Stability against breakup of a biexciton with hole masses 2 and 1 and electron masses 10 and 1.5

Four point charges move in continuous three-dimensional space, with H = Σ pᵢ²/2mᵢ + Σᵢ<ⱼ qᵢqⱼ/rᵢⱼ and ħ = 1. Particles 1 to 4 have charges −1, +1, −1, +1 and masses 10, 2, 1.5, 1. E is the bottom of the spectrum, at zero total momentum. Labels such as 12 name groups of particles. Is there a bound state, and by how much?

All bounds are rounded outwards (lower ones down, upper ones up). Percentages come from the printed numbers and, except the first trial function's, are rounded down.

By the HVZ theorem the continuum starts at the lowest breakup into two fragments. A trial energy proves binding only against lower bounds on those. A fragment with no attraction counts as 0, and a pair with attraction −g/r and ν = 1/mᵢ + 1/mⱼ has −g²/(2ν). Triples are bounded below by a verified local energy (Barta) or by their pairs. Upper bounds come from Gaussians or from their own breakups. Rounded outwards:
12: g = 1, ν = 0.6, energy [−0.833334, −0.833333]
14: g = 1, ν = 1.1, energy [−0.454546, −0.454545]
23: g = 1, ν = 7/6, energy [−0.428572, −0.428571]
34: g = 1, ν = 5/3, energy −0.3
123: [−0.834750, −0.833333], not shown to be below its pair 12
124: [−0.834810, −0.833333], not shown to be below its pair 12
134: [−0.455370, −0.454545], not shown to be below its pair 14
234: [−0.429330, −0.428571], not shown to be below its pair 23

The breakups are:
fragments | their charges | energy
12 + 34 | 0, 0 | [−1.133334, −1.133333]
14 + 23 | 0, 0 | [−0.883118, −0.883116]
124 + 3 | +1, −1 | [−0.834810, −0.833333]
123 + 4 | −1, +1 | [−0.834750, −0.833333]
134 + 2 | −1, +1 | [−0.455370, −0.454545]
234 + 1 | +1, −1 | [−0.429330, −0.428571]
13 + 24 | −2, +2 | 0
The lowest is 12 + 34.

A first trial function is exp(−Σ aᵢⱼrᵢⱼ²), with a₁₂ = 0.79, a₁₄ = 0.0016, a₂₃ = 0.0014, a₃₄ = 0.10 and the rest zero. Its kinetic energy is (3/2)Σaν ≈ (3/2)(0.79 × 0.6 + 0.0016 × 1.1 + 0.0014 × 7/6 + 0.10 × 5/3) ≈ 0.966. Each ⟨1/r⟩ is √(8/(πΩ)), where Ω is the pair's resistance in a network of conductances aᵢⱼ: Ω₁₂ = 1.265, Ω₁₃ = 336.4, Ω₁₄ = 335.8, Ω₂₃ = 336.5, Ω₂₄ = 335.9, Ω₃₄ = 9.926. The potential energy is −1.419 + 0.08700 − 0.08708 − 0.08699 + 0.08707 − 0.5065 ≈ −1.926. The total, about −0.960, is 15% short of −1.133334.

Sums of such Gaussians, with every aᵢⱼ locally optimized as a random search adds terms, under a growing cap on their widths, give in ball arithmetic the upper bounds U. Margins are relative, and rounded down.
Gaussians | U | margin below −1.133334 | seconds
1 | −0.9586 | −15.5% | 0.06
3 | −1.0955 | −3.34% | 0.2
8 | −1.1287 | −0.409% | 0.6
20 | −1.132452 | −0.0779% | 1.4
60 | −1.133157 | −0.0157% | 3.2
200 | −1.133277 | −0.00503% | 11
With one Gaussian, this search didn't improve on the function above.

The best U stays 5.6×10⁻⁵ above the fragments' upper bound, with ⟨r₂₄⟩ = 94 in the last trial state. So no binding is found, though these bounds don't exclude it. A separate splitting of H into triples gives E ≥ −1.2203, so the binding energy is at most 0.0870.